A two-dimensional donor in a magnetic field and a parabolic dot: moment bounds

In effective atomic units H = ½(p + A)² + (9/32)r² − 1/r in the continuum plane, with A_φ = r and no spin. Enclose E, the lowest level that goes as e^(imφ) with m = 0.

Bounds are rounded outwards (lower ones down, upper ones up). Gaps and percentages come from the printed numbers.

The radial potential is −1/r + 0.78125r². Without the charge, the lowest radial function is g = exp(−0.625r²), at 1.25. Write E = 1.25 − b. Then b > 0, and dropping the r² term gives b ≤ 3.25.

The true radial function ψ is positive, so μⱼ = ∫rʲgψ dr are moments of a positive measure. Testing the equation against rʲg gives (b + 1.25j)μⱼ₊₁ = μⱼ + ½j²μⱼ₋₁. From μ₀ = 1,
  μ₁ = 1/b
  μ₂ = (μ₁ + ½μ₀)/(b + 1.25) = (4 + 2b)/[b(5 + 4b)]
  μ₃ = (μ₂ + 2μ₁)/(b + 2.5) = (28 + 20b)/[b(5 + 4b)(5 + 2b)]
  μ₄ = (μ₃ + (9/2)μ₂)/(b + 3.75) = (472 + 404b + 72b²)/[b(5 + 4b)(5 + 2b)(15 + 4b)]
  μ₅ = (μ₄ + 8μ₃)/(b + 5) = (3832 + 3700b + 712b²)/[b(5 + 4b)(5 + 2b)(15 + 4b)(5 + b)]
  μ₆ = (μ₅ + (25/2)μ₄)/(b + 6.25) = (133328 + 139400b + 41048b² + 3600b³)/[b(5 + 4b)(5 + 2b)(15 + 4b)(5 + b)(25 + 4b)]

So every Hankel determinant of the moments is positive. Each is cleared of positive factors here, and solved within the interval left so far.
  μ₀μ₂ − μ₁²: −5 + 2b² > 0, so b ≥ 1.5811.
  μ₁μ₃ − μ₂²: 15 + 25b + 7b² − 2b³ > 0, which gains nothing at this precision.
  3×3, from μ₀ to μ₄: 250 − 4125b − 10900b² − 7700b³ − 240b⁴ + 1264b⁵ + 256b⁶ > 0, so b ≥ 2.6050.
  3×3, from μ₁ to μ₅: 271750 + 977375b + 1308500b² + 762650b³ + 126680b⁴ − 54392b⁵ − 24048b⁶ − 2560b⁷ > 0, so b ≤ 3.2447.
  4×4, from μ₀ to μ₆: 4654437500 + 19317687500b + 30920109375b² + 20578275000b³ − 1862730000b⁴ − 12326816000b⁵ − 8162870000b⁶ − 1980723200b⁷ + 253212800b⁸ + 281794560b⁹ + 72797952b¹⁰ + 8564736b¹¹ + 393216b¹² > 0, so b ≥ 2.9484.

Exact root isolation continues this, with abs(b) taken at the last upper bound:
last moment | degree in b | b ≥ | b ≤ | gap/abs(b) | seconds
μ₂ | 2 | 1.5 | 3.3 | 0.60 | <0.001
μ₃ | 3 | 1.5 | 3.3 | 0.60 | 0.001
μ₄ | 6 | 2.60 | 3.25 | 0.22 | 0.003
μ₅ | 7 | 2.60 | 3.25 | 0.22 | 0.003
μ₆ | 12 | 2.94 | 3.25 | 0.10 | 0.005
μ₇ | 14 | 2.948 | 3.031 | 0.028 | 0.006
μ₈ | 20 | 3.000 | 3.031 | 0.010 | 0.01
μ₉ | 22 | 3.0001 | 3.0087 | 0.0029 | 0.02
μ₁₀ | 30 | 3.0057 | 3.0087 | 0.0010 | 0.04
μ₁₁ | 33 | 3.00577 | 3.00660 | 2.8e-4 | 0.05
μ₁₂ | 42 | 3.00633 | 3.00660 | 9.0e-5 | 0.1
μ₁₃ | 45 | 3.006330 | 3.006404 | 2.5e-5 | 0.1
μ₁₄ | 56 | 3.006381 | 3.006404 | 7.7e-6 | 0.3
So −1.756404 ≤ E ≤ −1.756381. First-order theory gives b ≈ √1.25·Γ(1/2)/Γ(1) ≈ 1.982, which understates the binding by 34%.